Delsarte–Yudin and Cohn–Woo three-point bounds for 53 particles on the sphere S¹² with the Coulomb repulsion 1/r

N = 53 classical particles lie on the unit sphere in ℝ¹³, and r is the chord between two. The energy E sums 1/r over all 1378 pairs, and E₀ is its minimum.

Bounds are rounded outwards (lower ones down, upper ones up). The percentages that pairs and triples leave or close come from the printed bounds.

With t = x·y = 1 − r²/2, a pair has f(t) = 1/(2 − 2t)^(1/2). The zonal polynomials of S¹² are P₁ = t, P₂ = (13t² − 1)/12, P₃ = (5t³ − t)/4, P₄ = (85t⁴ − 30t² + 1)/56, … By the addition theorem, each structure factor S_k = 1 + (2/53) Σ_pairs P_k(t) is a sum of squares. For h = Σ c_k P_k,
E = 1404.5 c₀ − 26.5 h(1) + Σ_pairs (f − h) + 26.5 Σ_(k≥1) c_k S_k,
so E₀ ≥ 1404.5 c₀ − 26.5 h(1) if h ≤ f and c₁, c₂, … ≥ 0.

Where should h touch f? The uniform moments are ⟨t^j⟩ = 0, 1/13, 0, 1/65, … If S₁ to S_m vanished, a particle's 52 partners would have Σ t^j = 53⟨t^j⟩ − 1 = −1, 40/13, −1, −12/65, … up to j = m. Rule m, the Gauss or Radau quadrature for these sums, puts w partners at each root t of a polynomial. As f's derivatives are nonnegative, its Hermite interpolant there is an h ≤ f. Each has c_k ≥ 0, and proves E₀ ≥ 26.5 Σ w f. The last column is the rule's own 1 + Σ w P_(m+1)(t), which no real configuration can make negative. All entries are calculated from the unrounded t and w.
m | polynomial | t (w) | f(t) | lower bound | S_(m+1)
1 | 52t + 1 | −0.019 (52) | 0.7004 | 965.1 | −3.3
2 | (t + 1)(221t − 9) | −1 (3), 0.041 (49) | 0.5000, 0.7220 | 977.24 | −2.5
3 | 169t² + 52t − 9 | −0.431 (13.38), 0.124 (38.62) | 0.5911, 0.7553 | 982.551 | 1.0
At m = 4 the rule needs w = −3.5 at t = −1. Rule 3 has S₅ = 1.5, S₆ = 0.95, S₇ = 0.79, S₈ = 1.0, S₉ = 1.1, and nothing negative up to k = 16, so by duality those degrees add nothing.

For an explicit h of degree 3, round the nodes to −0.45, −0.45, 0.1, 0.1 (doubled where h is tangent). Calculated unrounded and shown to 6 decimals, f's divided differences are
order 0: 0.58722, 0.58722, 0.745356, 0.745356
order 1: 0.20249, 0.28752, 0.414087
order 2: 0.1546, 0.230122
order 3: 0.137313
h = 0.58722 + 0.20249(t + 0.45) + 0.1546(t + 0.45)² + 0.137313(t + 0.45)²(t − 0.1)
= 0.706866 + 0.357077t + 0.26445t² + 0.137313t³
= 0.727209 + 0.38454 P₁ + 0.244108 P₂ + 0.10985 P₃.
Here f − h = (t + 0.45)²(t − 0.1)² f⁽⁴⁾(ξ)/24 ≥ 0, h(1) = 1.465707 and E₀ ≥ 982.52.

Could real particles follow rule 3? Call its shells A, B. The polynomials ℓ_a = Σ ℓ_ak P_k that are 1 on shell a and 0 on the others are 0.2226 − 1.8028 P₁, 0.7774 + 1.8028 P₁. Sums of their products would be uniform averages, so a pair in shell c, at t, would carry 53 Σ ℓ_ak ℓ_bk P_k(t)/n_k − ℓ_a(1)δ_bc − ℓ_b(1)δ_ac triangles with the other sides a and b, where n_k = 1, 13 counts harmonics. The table uses the unrounded t and ℓ.
ab on c | Gram determinant | count
AA on A | 0.282 | 0.074
AB on A | 0.659 | 12.306
BB on A | 0.77 | 26.313
AA on B | 0.659 | 4.264
AB on B | 0.77 | 9.117
BB on B | 0.958 | 28.503
The counts aren't all integers. About one particle, each of its B partners would see others at azimuthal cosines −0.453 (×9.117), 0.11 (×28.503), so (from the unrounded values) their structure factors on S¹¹ would start 0, 0, 0.24, 1.1, 1.45, 0.91.

For three distinct particles x, y, z let u = x·y, v = x·z, p = y·z − uv and q = (1 − u²)(1 − v²). The zonal polynomials of the azimuths about x become Q₀ = 1, Q₁ = p, Q₂ = (12p² − q)/11, Q₃ = (14p³ − 3pq)/11, Q₄ = (224p⁴ − 84p²q + 3q²)/143, Q₅ = (288p⁵ − 160p³q + 15pq²)/143, … Averaged over triples, M_k[i, j] = 51⟨u^i v^j Q_k⟩ + ⟨u^(i+j) (1 − u²)^k⟩ is positive semidefinite, by the same addition theorem, and the Gram determinant requires q ≥ p². A semidefinite program adds this up to total degree D, and interval arithmetic verifies its bound.
D | moments | nearest shells t (w) with w > 0.06, uncertified | lower bound | seconds
6 | 22 | −0.43 (13.4), 0.12 (38.6) | no gain | 0.2
8 | 40 | −0.43 (13.4), 0.12 (38.6) | no gain | 0.3
10 | 66 | −0.43 (13.4), 0.12 (38.6) | no gain | 0.6
12 | 101 | −0.43 (13.4), 0.12 (38.6) | no gain | 1.4

The best of 1000 numerical descents has, numerically, 5 kinds of site (16 + 16 + 16 + 4 + 1), with t from −0.624 to 0.227. Its verified energy gives 982.551 ≤ E₀ ≤ 982.748. Random positions average 1008.15, so the correlation energy (the amount that the upper bound saves) is 25.40. Pairs alone leave 0.78% of the correlation energy. Triples close 0% of that at D = 6, 0% at D = 8, 0% at D = 10 and 0% at D = 12, leaving 0.78%.